Raising a lower bound with T1 and T2 operators, a few at a time: 8 electrons in 6 orbitals of peroxynitrous acid with its O1–O2–N–O4 dihedral at 180°

Peroxynitrous acid (HNO₃, SMILES OON=O, with its heavy atoms numbered from the left), turned about its O2–N bond so that the dihedral O1–O2–N–O4 is 180° (from 0°). Bond lengths in Å: O1–O2 1.56; N–O4 1.18. We keep 8 electrons in 6 localized RHF/6-31G orbitals, and freeze the other 24. Filled in the mean field: 1 = s(O4), 2 = σ(O1–O2), 3 = sp(N), 4 = π(N–O4). Empty: 5 = σ*(O1–O2), 6 = π*(N–O4).

Let a_p and b_p remove an up and a down electron from orbital p, and E_pq = a_p†a_q + b_p†b_q. Then H = Σ h_pq E_pq + ½ Σ (pq|rs) (E_pq E_rs − δ_qr E_ps) is defined by these rounded integrals, with h_pq = h_qp and (pq|rs) = (qp|rs) = (rs|pq). Any others are set to zero. That can drop small repulsion integrals, apart from their mean field, which we add to h. With that and the rounding, this H is only a model of the active space. Energies are in millihartree.
h11 = −3944, h22 = −3003, h33 = −3557, h44 = −3647, h55 = −2300, h66 = −3348, h12 = −36, h13 = 23, h15 = −29, h23 = −104, h25 = 340, h35 = −109, h46 = 40
(11|11) = 865, (11|22) = 182, (11|33) = 309, (11|44) = 602, (11|55) = 177, (11|66) = 478, (22|22) = 691, (22|33) = 312, (22|44) = 230, (22|55) = 645, (22|66) = 313, (33|33) = 817, (33|44) = 441, (33|55) = 291, (33|66) = 558, (44|44) = 598, (44|55) = 218, (44|66) = 539, (55|55) = 677, (55|66) = 290, (66|66) = 591
(14|14) = 81, (15|15) = 3, (16|16) = 52, (23|23) = 4, (25|25) = 220, (26|26) = 6, (34|34) = 24, (35|35) = 14, (36|36) = 53, (46|46) = 168, (56|56) = 5
(11|12) = −3, (11|15) = 32, (11|23) = 4, (11|25) = −33, (11|35) = 17, (11|46) = −198, (22|12) = 4, (22|13) = 2, (22|15) = −20, (22|25) = −66, (22|35) = −34, (22|46) = 57, (33|12) = 8, (33|13) = −9, (33|23) = 8, (33|25) = −57, (33|35) = 68, (33|46) = 146, (44|12) = 5, (44|13) = −7, (44|15) = 13, (44|23) = 6, (44|25) = −46, (44|35) = 28, (44|46) = −76, (55|13) = 2, (55|15) = −22, (55|23) = −9, (55|25) = 27, (55|35) = −42, (55|46) = 49, (66|12) = 8, (66|13) = −7, (66|15) = 6, (66|23) = 10, (66|25) = −77, (66|35) = 35, (66|46) = 43
(12|25) = −10, (12|46) = 3, (14|16) = −63, (14|36) = 4, (15|25) = −3, (15|35) = 2, (15|46) = −10, (16|26) = 2, (16|34) = −5, (16|36) = −10, (23|25) = −23, (23|35) = 2, (23|46) = 3, (24|36) = −2, (25|35) = −14, (25|46) = −17, (26|34) = −2, (26|36) = −4, (26|56) = −4, (34|36) = 35, (34|45) = 3, (34|56) = 4, (35|46) = 12, (36|45) = 4, (36|56) = 7

E₀ is the lowest energy of this finite-basis H for 8 electrons with total spin 0. ⟨H⟩ is linear in the moments γ_pq = ⟨E_pq⟩ and Γ(pq|rs) = ⟨E_pq E_rs⟩ − δ_qr γ_ps, the spin-free one- and two-electron reduced density matrices (RDMs). As H is real, we can take the state to be real, with γ_pq = γ_qp and Γ(pq|rs) = Γ(rs|pq) = Γ(qp|sr). Minimizing ⟨H⟩ over all values of the moments that meet a chosen set of necessary conditions is a semidefinite program, and gives a lower bound (the variational 2-RDM method, or bootstrap).

Our operators are the excitations E_pq, the triplet excitations M_pq = √6 b_p†a_q, the singlet pairs S_pq = b_q a_p + b_p a_q, the triplet pairs T_pq = √6 a_q a_p, the hole pairs S† and T†, and c_p = √2 a_p and c†. The square roots only clear fractions. Averaging a state over all directions of its spin leaves γ and Γ unchanged, so we always do so, for trial states too. Then γ and Γ determine the averages of our operators' products, through ⟨a_p†a_q⟩ = γ_pq/2, ⟨a_p†b_r†b_s a_q⟩ = [2Γ(pq|rs) + Γ(ps|rq)]/6 and ⟨a_p†a_r†a_s a_q⟩ = [Γ(pq|rs) − Γ(ps|rq)]/6, and the same with a and b exchanged.

The N-representability conditions that we impose are:
- Sum rules, two for the number of electrons and one for the total spin: Σ γ_pp = 8, Σ_r Γ(pq|rr) = 7γ_pq and Σ_r Γ(pr|rq) = −2γ_pq.
- The square O†O has ⟨O†O⟩ ≥ 0 for every real combination O of the operators in a chosen basis, so that their moment matrix ⟨A†B⟩ is positive semidefinite. It has a block for each type of operator, and the constant 1 counts as type E. Complete blocks give the P (S, T), Q (S†, T†) and G (E, M) conditions.

For a cubic operator O, the three-body terms cancel in the anticommutator {O†, O} = O†O + OO†, which we take as its square. So ⟨{O†, O}⟩ ≥ 0 is one more condition on the same moments (Erdahl). Cubic operators in the basis get blocks of their own, with entries ⟨{A†, B}⟩. The blocks Ec and Ma hold the products E_pq c_r (spin 1/2) and M_pq a_r (spin 3/2), and if complete they give the T2 condition. Sc and Ta hold S_pq c_r (spin 1/2) and T_pq a_r (spin 3/2), and give T1. Not all are independent, as S_pq c_r + S_qr c_p + S_rp c_q = 0. As in the T2′ condition, block Ec can also take linear operators L′ and L″, through ⟨(O + L′)†(O + L′) + (O + L″)(O + L″)†⟩ ≥ 0. We still write this as ⟨{O†, O}⟩, counting L′ and L″ among O's terms and marking them, as in c1′ and c1″.

This H is small enough to diagonalize, so we do that first. To make a trial state, we take the main kets of the exact lowest state, and optimize and round their amplitudes. This trial state, which we don't normalize, gives an upper bound. In its kets, pq creates the singlet pair a_p†b_q† + a_q†b_p†, and pp creates a_p†b_p†.
ψ = 1000|11 22 33 44⟩ − 190|11 22 33 66⟩ − 181|11 33 44 55⟩ − 51|11 22 44 66⟩ + 37|11 22 33 46⟩ + 35|11 33 55 66⟩ − 25|11 23 44 55⟩ + 23|11 25 33 44⟩ − 22|22 33 44 66⟩ + 11|11 25 33 46⟩ − 11|13 22 44 66⟩ − 10|11 22 44 55⟩ − 10|11 25 33 66⟩ + 9|11 44 55 66⟩ − 8|11 33 46 55⟩ + 7|11 22 34 56⟩ − 6|11 22 35 44⟩ − 6|11 23 44 66⟩ − 5|11 22 35 46⟩ + 5|11 23 55 66⟩ + 5|15 22 33 46⟩ + 4|33 44 55 66⟩ + 3|11 22 35 66⟩ − 3|12 33 44 55⟩ − 3|15 22 33 66⟩ − 2|11 22 46 55⟩ + 2|11 22 55 66⟩ − 2|11 23 46 55⟩ − 2|11 25 44 66⟩ − 2|11 33 44 66⟩ + 2|12 33 44 66⟩ + 2|13 22 44 55⟩ + 2|13 44 55 66⟩ − |11 24 36 55⟩ + |11 26 33 45⟩ − |11 35 44 66⟩ − |25 33 44 66⟩
Its energy is U ≈ −17322.910, and its correlation energy, counted from its first ket, is 78. The orbitals hold 2.00, 1.93, 1.99, 1.93, 0.07 and 0.08 electrons. By the gap we mean U minus the lower bound, and by a gain or loss a rise or fall of the lower bound. We also use E₀ to judge our progress and decide when to stop.

We start with every linear and quadratic operator in the basis. The bound is then −17323.926.

At each step we look for single operators or small groups that would rule out the current minimizer, and shortlist them, mainly by cheap estimates that use ψ. We try each candidate by solving again, and keep the one that raises the bound most per operator. Those that we show or work through are picked afterwards: the winner, and a sample that favours large gains and violations. Choices are made before rounding, and ties or very near ties are broken arbitrarily. Gains, losses and computed bounds follow from the rounded gaps, so a very small gain or loss shows as zero. Moments, matrix entries, weights and other diagnostics are each rounded from unrounded values, so they can disagree in the last digits, or show as zero when small. Numbers are computed in floating point unless they are called proved. Proved bounds are rounded outwards, and the windows between them come from the printed numbers, as do percentages. By the minimizer we mean the optimal moments, taken near their analytic centre if they aren't unique.

In tables, O combines the new operators, and perhaps some already in the basis, so that its square has a negative average at the minimizer.

Steps 1 and 2, showing only what we keep:
step | gap | add | O | ⟨{O†, O}⟩ | in ψ | gain
1 | 1.016 | S44c2, S55c2, S55c3, S66c2 | S55c2 − 0.7 S66c2 − 0.15 S44c2 − 0.1 S55c3 | −0.039 | 0.12 | 0.140
2 | 0.876 | S35c2 | S55c2 − 0.7 S35c2 − 0.1 S55c3 | −0.0028 | 0.0026 | 0.043

Step 3. The gap is 0.833. We try 48 candidates, and show 7.
Gains from some candidates: E25c5, E55c2 and E66c2 → 0.007; E25c5, E66c2 and c2″ → 0.011; M42a5, M52a6 and M55a6 → 0.006; M52a6 and M55a6 → 0.003; S15c2 → 0.013; S22c3 and S33c2 → 0.017; S22c3, S33c2 and S34c6 → 0.019.
A larger group can help where its members can't. So when progress is slow, we may also add many of a block's operators at once, and repeatedly drop those that the certificate needs least. Of the groups along the way that are small enough for one step (never over 14) and keep over 15% of the gain that the pruning starts with, we take the one that gains most per operator. Blocks that are hardly violated or lack fewer than four operators are left out. A dash means that the operators added gain too little to be worth pruning, or that pruning left no such group. In blocks Ec, Ma and Sc the pruning starts from only 64 of the missing operators.
block | lowest eigenvalue if complete | missing operators | gain from all | group left by pruning | its gain | per operator
Ec | −0.051 | 228 | 0.789 | E11c5, E25c2, E32c3, E33c5, E44c5, E46c2, E52c2, E52c5, E53c2, E55c2, E66c2, c5′ | 0.126 | 0.011
Ma | −0.011 | 90 | 0.625 | M22a6, M23a6, M24a5, M25a6, M32a6, M52a6, M55a6, M62a3 | 0.171 | 0.021
Sc | −0.010 | 85 | 0.497 | S11c3, S22c3, S22c4, S22c6, S23c5, S25c6, S33c2, S33c5, S44c3, S55c4, S66c3, S66c5 | 0.124 | 0.010
We keep M22a6, M23a6, M24a5, M25a6, M32a6, M52a6, M55a6 and M62a3.

The dual solution is a certificate: it writes ⟨H⟩ as the bound plus nonnegative terms, such as weighted squares. A term's slack is its value in ψ, so the slacks add up to the gap and show where the bound, or ψ, falls short. In a tight certificate, an operator's square can therefore have a large weight only if the operator nearly annihilates ψ. A certificate's split into squares isn't unique, so squares that we quote in different places can come from different splits.

Step 4. The gap is 0.662. We try 42 candidates, and show 4.
Slack in each block or other part of the certificate, leaving out any that rounds to zero: E 0.22, M 0.06, S 0.03, S† 0.10, T† 0.07, Ma 0.11, Sc 0.07.
Terms with most slack, taking at most one from each block: the square of E46 + 0.2 E64 − 0.17 E25 − 0.48 + … with weight 220 has 0.12; the square of M22a6 − 0.76 M55a6 + 0.16 M52a6 − 0.13 M32a6 + … with weight 48 has 0.11; the square of S55c2 − 0.37 S35c2 − 0.11 S55c3 − 0.06 S66c2 + … with weight 40 has 0.07.
Gains from some candidates: M52a4 → 0.015; M64a6 → 0.011; S15c2 → 0.019; S15c2, S22c5 and S25c3 → 0.036.
We again add many operators at once and prune them. In blocks Ec, Ma and Sc the pruning starts from only 64 of the missing operators.
block | lowest eigenvalue if complete | missing operators | gain from all | group left by pruning | its gain | per operator
Ec | −0.014 | 228 | 0.618 | E22c5, E22c6, E26c2, E33c4, E33c6, E36c3, E44c4, E45c4, E52c2, E52c5, E66c6, c5′, c6′, c5″ | 0.012 | 0.0009
Ma | −0.0061 | 82 | 0.454 | M34a5, M35a6, M42a5, M42a6, M43a5, M45a6, M52a4, M62a5, M63a5, M64a5, M65a6 | 0.113 | 0.010
Sc | −0.0062 | 85 | 0.326 | S22c3, S22c5, S23c5, S33c2 | 0.060 | 0.015
We keep S15c2, which takes three electrons from s(O4), σ(O1–O2) and σ*(O1–O2).

Step 5. The gap is 0.643. We try 42 candidates, and show 6.
The minimizer has Γ(55|66) = 0.032 (0.007 in ψ) and Γ(66|66) = 0.0773 (0.0762 in ψ). For A = M64a6 and B = M55a6,
⟨{A†, A}⟩ = 3γ66 − Γ(44|66) − 2Γ(46|64) − 3Γ(66|66) = 0.00050
⟨{A†, B}⟩ = −2Γ(45|56) − Γ(46|55) = −0.00246, ⟨{B†, B}⟩ = 3γ55 − 3Γ(55|55) − Γ(55|66) − 2Γ(56|65) = 0.0052
So O = A + 0.5B has ⟨{O†, O}⟩ = −0.00066, against 0.0014 in ψ.
Adding M64a6 gains 0.010.
Other candidates:
add | O | ⟨{O†, O}⟩ | in ψ | gain
M42a5 | M55a6 − 0.8 M42a5 − 0.1 M52a6 + 0.03 M24a5 + 0.01 M62a3 | −0.00046 | 0.0016 | 0.001
M44a5, M65a6 | M65a6 − 0.8 M44a5 | −0.00013 | 0.00060 | 0.000
M52a4 | (no short one found with round coefficients and a sizeable violation) | – | – | 0.016
M62a5 | M55a6 − 0.7 M62a5 − 0.4 M22a6 − 0.2 M52a6 + 0.07 M24a5 | −0.0030 | 0.0069 | 0.013
S33c2 | S55c2 − 0.3 S35c2 − 0.11 S55c3 − 0.04 S66c2 − 0.01 S44c2 + 0.007 S33c2 | −0.00013 | 0.0016 | 0.010
We keep M52a4, which takes two electrons from σ(O1–O2) and π(N–O4) and puts one into σ*(O1–O2).

Step 6. The gap is 0.627. We try 42 candidates, and show 7.
Gains from some candidates: M32a5 and M33a5 → 0.004; M35a6 → 0.006; M44a5 and M65a6 → 0.000; M62a5 → 0.012; M64a6 → 0.009; S22c6, S26c5 and S36c5 → 0.007; S33c2 → 0.010.
We again add many operators at once and prune them. In blocks Ec, Ma and Sc the pruning starts from only 64 of the missing operators.
block | lowest eigenvalue if complete | missing operators | gain from all | group left by pruning | its gain | per operator
Ec | −0.0091 | 228 | 0.583 | E11c5, E22c2, E22c3, E22c5, E23c2, E25c5, E44c5, E52c2, E52c3, E53c2, E55c2, c2′, c5′, c2″ | 0.008 | 0.0006
Ma | −0.0060 | 81 | 0.419 | M34a5, M35a6, M42a5, M43a5 | 0.061 | 0.015
Sc | −0.0062 | 84 | 0.291 | S13c2, S22c3, S22c5, S23c5, S33c2 | 0.097 | 0.019
We keep S13c2, S22c3, S22c5, S23c5 and S33c2.

Step 7. The gap is 0.530. We try 44 candidates, and show 4.
Gains from some candidates: M44a6 → 0.005; M62a5 → 0.001; M64a6 → 0.013; S22c1 → 0.009.
We again add many operators at once and prune them. In blocks Ec, Ma and Sc the pruning starts from only 64 of the missing operators.
block | lowest eigenvalue if complete | missing operators | gain from all | group left by pruning | its gain | per operator
Ec | −0.0078 | 228 | 0.487 | – | – | –
Ma | −0.0048 | 81 | 0.343 | M34a5, M42a5, M42a6, M43a5, M45a6, M61a4, M64a5, M65a6 | 0.072 | 0.0090
Sc | −0.0040 | 79 | 0.194 | S22c1, S33c5, S44c3, S66c3, S66c5 | 0.042 | 0.0084
We keep M64a6, which takes two electrons from π(N–O4) and π*(N–O4) and puts one into π*(N–O4).

Step 8. The gap is 0.517. We try 30 candidates, and show 8.
(a) The minimizer has Γ(44|55) = 0.117 (0.130 in ψ) and Γ(55|66) = 0.023 (0.007 in ψ). For A = M44a6, B = M55a6 and C = M52a6,
⟨{A†, A}⟩ = 3γ44 − 3Γ(44|44) − Γ(44|66) − 2Γ(46|64) = 0.00092
⟨{A†, B}⟩ = −Γ(44|55) − 2Γ(45|54) = 0.00142, ⟨{B†, B}⟩ = 3γ55 − 3Γ(55|55) − Γ(55|66) − 2Γ(56|65) = 0.00529
⟨{A†, C}⟩ = −2Γ(24|45) − Γ(25|44) = 0.0007, ⟨{B†, C}⟩ = −3Γ(25|55) + Γ(25|66) − Γ(26|65) = 0.0394, ⟨{C†, C}⟩ = 3γ55 − 2Γ(22|55) + Γ(22|66) − Γ(25|52) − Γ(26|62) − 2Γ(55|66) − Γ(56|65) = 0.368
So O = A − 0.9B + 0.1C has ⟨{O†, O}⟩ = −0.00062, against 0.0015 in ψ.
Adding M44a6 gains 0.004.
(b) The minimizer has Γ(55|66) = 0.023 (0.007 in ψ). For A = M64a6, B = M54a5 and C = M24a5,
⟨{A†, A}⟩ = 3γ66 − Γ(44|66) − 2Γ(46|64) − 3Γ(66|66) = 0.00057
⟨{A†, B}⟩ = −Γ(55|66) − 2Γ(56|65) = −0.00247, ⟨{B†, B}⟩ = 3γ55 − Γ(44|55) − 2Γ(45|54) − 3Γ(55|55) = 0.0092
⟨{A†, C}⟩ = −Γ(25|66) − 2Γ(26|65) = −0.0010, ⟨{B†, C}⟩ = 3γ25 − Γ(24|45) − 2Γ(25|44) − 3Γ(25|55) = 0.040, ⟨{C†, C}⟩ = 3γ22 − 2Γ(22|44) − 2Γ(22|55) − Γ(24|42) − Γ(25|52) + Γ(44|55) − Γ(45|54) = 0.36
So O = A + 0.5B − 0.05C has ⟨{O†, O}⟩ = −0.00060, against 0.00043 in ψ.
Adding M54a5 gains 0.027.
Gains from other candidates: M33a6 → 0.004; M34a5, M42a5 and M43a5 → 0.042; M42a5 → 0.001; M51a6 → 0.005; M62a5 → 0.001; S22c1 → 0.010.
We keep M54a5, which takes two electrons from π(N–O4) and σ*(O1–O2) and puts one into σ*(O1–O2). The new certificate has M54a5 in the square of M64a6 + 0.5 M54a5 + 0.27 M22a6 − 0.07 M24a5 + …, with weight 43, and its cross terms with M54a5 supply 9.3 of the coefficient 54 of Γ(25|55) in ⟨H⟩.

Step 9. The gap is 0.490. We try 40 candidates, and show 4.
Terms with most slack: the square of E46 + 0.2 E64 + 0.2 E22 − 0.99 + … with weight 235 has 0.12; the square of M22a6 − 0.63 M55a6 + 0.15 M54a5 − 0.14 M24a5 + … with weight 64 has 0.09.
The minimizer has Γ(44|55) = 0.118 (0.130 in ψ) and Γ(55|66) = 0.023 (0.007 in ψ). For A = M44a6, B = M55a6 and C = M52a6,
⟨{A†, A}⟩ = 3γ44 − 3Γ(44|44) − Γ(44|66) − 2Γ(46|64) = 0.0009
⟨{A†, B}⟩ = −Γ(44|55) − 2Γ(45|54) = 0.00171, ⟨{B†, B}⟩ = 3γ55 − 3Γ(55|55) − Γ(55|66) − 2Γ(56|65) = 0.0053
⟨{A†, C}⟩ = −2Γ(24|45) − Γ(25|44) = 0.0005, ⟨{B†, C}⟩ = −3Γ(25|55) + Γ(25|66) − Γ(26|65) = 0.0389, ⟨{C†, C}⟩ = 3γ55 − 2Γ(22|55) + Γ(22|66) − Γ(25|52) − Γ(26|62) − 2Γ(55|66) − Γ(56|65) = 0.37
So O = A − 0.9B + 0.1C has ⟨{O†, O}⟩ = −0.0011, against 0.0015 in ψ.
Adding M44a6 gains 0.011.
Other candidates:
add | O | ⟨{O†, O}⟩ | in ψ | gain
M33a6 | M64a6 − 0.6 M55a6 + 0.5 M54a5 − 0.3 M33a6 − 0.07 M24a5 + 0.05 M52a6 | −0.00010 | 0.0010 | 0.012
M34a5, M42a5, M43a5, M44a6 | M44a6 + 0.9 M42a5 − 0.3 M43a5 − 0.2 M34a5 | −0.0021 | 0.0020 | 0.058
S33c5, S46c2 | S55c2 − 0.8 S35c2 − 0.4 S46c2 − 0.06 S66c2 − 0.05 S33c5 + 0.015 S22c3 | −0.00049 | 0.0022 | 0.008
We keep M34a5, M42a5, M43a5 and M44a6. The new certificate has M34a5 in the square of M42a5 + 0.86 M44a6 − 0.59 M22a6 − 0.14 M34a5 + 0.07 M55a6 + …, with weight 22, and its cross terms with M34a5 supply 4.4 of the coefficient 24 of Γ(35|64) in ⟨H⟩.

Step 10. The gap is 0.432. We try 30 candidates, and show 3.
add | O | ⟨{O†, O}⟩ | in ψ | gain
M11a4 | M64a6 + 0.6 M54a5 − 0.3 M11a4 + 0.2 M22a6 − 0.06 M24a5 + 0.004 M52a4 | −0.000081 | 0.00035 | 0.005
M14a5 | (no short one found with round coefficients and a sizeable violation) | – | – | 0.022
M62a5, M63a5 | M55a6 − M62a5 − 0.3 M22a6 − 0.15 M52a6 + 0.13 M63a5 + 0.06 M24a5 | −0.00078 | 0.0046 | 0.004
We keep M14a5, which takes two electrons from π(N–O4) and σ*(O1–O2) and puts one into s(O4).

Step 11. The gap is 0.410. We try 29 candidates, and show 3.
add | O | ⟨{O†, O}⟩ | in ψ | gain
M61a2 | (no short one found with round coefficients and a sizeable violation) | – | – | 0.013
M62a5 | M22a6 + 0.5 M62a5 − 0.15 M32a6 + 0.1 M52a6 − 0.06 M24a5 + 0.02 M62a3 | −0.00024 | 0.0023 | 0.005
M62a5, M63a5 | M62a5 + 0.8 M22a6 − 0.13 M32a6 − 0.12 M63a5 + 0.1 M52a6 + 0.02 M62a3 | −0.00062 | 0.0031 | 0.005
We keep M61a2, which takes two electrons from s(O4) and σ(O1–O2) and puts one into π*(N–O4).

Step 12. The gap is 0.397. We try 32 candidates, and show 3.
add | O | ⟨{O†, O}⟩ | in ψ | gain
M51a4 | (no short one found with round coefficients and a sizeable violation) | – | – | 0.012
M62a5 | M22a6 + 0.5 M62a5 − 0.15 M32a6 + 0.1 M52a6 − 0.06 M24a5 + 0.02 M62a3 | −0.00029 | 0.0023 | 0.006
M62a5, M63a5 | M62a5 + 0.8 M22a6 − 0.13 M32a6 + 0.1 M52a6 − 0.1 M63a5 + 0.02 M62a3 | −0.00068 | 0.0032 | 0.007
We keep M51a4, which takes two electrons from s(O4) and π(N–O4) and puts one into σ*(O1–O2).

Steps 13 to 20, showing only what we keep:
step | gap | add | O | ⟨{O†, O}⟩ | in ψ | gain
13 | 0.385 | S22c1 | (no short one found with round coefficients and a sizeable violation) | – | – | 0.009
14 | 0.376 | M35a6 | (no short one found with round coefficients and a sizeable violation) | – | – | 0.008
15 | 0.368 | S33c5 | (no short one found with round coefficients and a sizeable violation) | – | – | 0.007
16 | 0.361 | M53a4 | (no short one found with round coefficients and a sizeable violation) | – | – | 0.008
17 | 0.353 | S66c5 | (no short one found with round coefficients and a sizeable violation) | – | – | 0.007
18 | 0.346 | M62a5, M63a5 | M62a5 − 0.7 M55a6 − 0.2 M63a5 + 0.08 M52a6 − 0.02 M35a6 | −0.0017 | 0.0023 | 0.015
19 | 0.331 | M12a6 | (no short one found with round coefficients and a sizeable violation) | – | – | 0.006
20 | 0.325 | M33a4 | (no short one found with round coefficients and a sizeable violation) | – | – | 0.004

At steps 1, 12, 15 and 19 we also tried adding many operators at once and pruning them, but got no better small group. With 38 operators added, the bound is −17323.231 and the gap is 0.321. We stop here, after trying two more steps and undoing them, because they gain little per operator. The first one's best candidate, S12c5, would gain only 0.004. Adding many operators at once and pruning them gives no better small group.

Gains from completing one block: Ec → 0.282; Ma → 0.143; Sc → 0.039; Ta → 0.000.
Completing every cubic block would leave a gap of 0.035.

Call an orbital full if it holds over 1.5 electrons in ψ, empty if under 0.5, and otherwise half-full. This is what the bound loses when a whole class of operators is taken out of the basis, leaving aside the constant and any linear operators:
block | takes electrons from | puts them into | operators | loss
Ma | empty, full | full | 10 | 0.300
Ma | empty, empty | full | 2 | 0.101
Ma | full, full | full | 1 | 0.004
Ma | full, full | empty | 5 | 0.109
Ma | empty, full | empty | 5 | 0.224
Ma | empty, empty | empty | 1 | 0.077
Sc | full, full, full | – | 5 | 0.106
Sc | empty, full, full | – | 5 | 0.121
Sc | empty, empty, full | – | 3 | 0.160
Sc | empty, empty, empty | – | 1 | 0.009

A cheaper search takes the candidate with the highest score per operator at each step, without trying the others. Let −v be the lowest eigenvalue that the candidate's block would have at the minimizer, and s the average in ψ of that eigenvector's square. To offset the factors √6, we divide the violations in blocks Ma and Ta by 1.5 before comparing them. From the same start, each score picks up to 13 operators, and stops sooner if it finds no candidate that fits. These are its picks, and the gap after each:
By the violation v: E25c5, E55c2 and E66c2 → 0.983; E22c2 → 0.970; E32c2 → 0.950; E55c3 → 0.922; E32c5 → 0.908; S44c3, S55c2, S55c3 and S66c3 → 0.842; S33c2 → 0.776; S35c2 → 0.761.
By the relative violation v/(v + s): S55c2 and S55c3 → 1.000; S35c2 → 0.958; S33c2 → 0.908; S22c3 → 0.884; S46c2 → 0.881; S44c2 → 0.873; S15c2 → 0.858; S13c2 → 0.848; S22c5 → 0.843; S25c3 → 0.826; S46c5 → 0.805; S66c5 → 0.790.
By their product v²/(v + s): E25c5, E55c2 and E66c2 → 0.983; E22c2, E33c2 and E55c3 → 0.939; M32a5 and M33a5 → 0.916; E35c5 → 0.896; S55c2, S55c3 and S66c2 → 0.866; S44c2 → 0.808.
The search above, which also added many operators at once and pruned them, left 0.662 after 13 operators.

The sum-of-squares certificate for the conditions that we chose, rounded to rational numbers and verified in exact arithmetic, proves E₀ ≥ −17323.231. These are some of its main squares:
weight | operator | slack
235 | E46 + 0.22 E33 + 0.2 E64 − 1 + … | 0.108
212 | S22† + 0.18 S55† − 0.08 S25† − 0.05 S35† + … | 0.006
88 | S44† − 0.53 S46† + 0.17 S66† − 0.09 S23† + … | 0.005
81 | S55c2 + 0.23 S23c5 − 0.15 S22c5 − 0.14 S35c2 + … | 0.012
78 | M22a6 − 0.49 M55a6 + 0.28 M44a6 + 0.17 M54a5 + … | 0.032
46 | M44a6 + 0.68 M42a5 + 0.59 M55a6 − 0.34 M62a5 + … | 0.017
To see why S44† and S66† go together, note that S44†|11 22 33 66⟩ = S66†|11 22 33 44⟩. These kets have amplitudes −190 and 1000 in ψ, so they cancel in S44† + 0.19 S66†. Its square averages to 0.0003 in ψ, against 0.14 for S44† alone.
Since S55c2 takes an electron from the nearly empty σ*(O1–O2), and its adjoint puts an electron into the nearly full σ(O1–O2), both nearly annihilate ψ, and its square averages to only 0.0061 there.
Since M42a5 takes an electron from the nearly empty σ*(O1–O2), and its adjoint puts an electron into the nearly full σ(O1–O2), both nearly annihilate ψ, and its square averages to only 0.0015 there.

With the trial state, we have proved −17323.231 ≤ E₀ ≤ −17322.909, a window of 0.322, or 0.41% of ψ's correlation energy. Our earlier diagonalization gave E₀ ≈ −17322.935, so the lower bound is off by 0.296 and the upper by 0.026.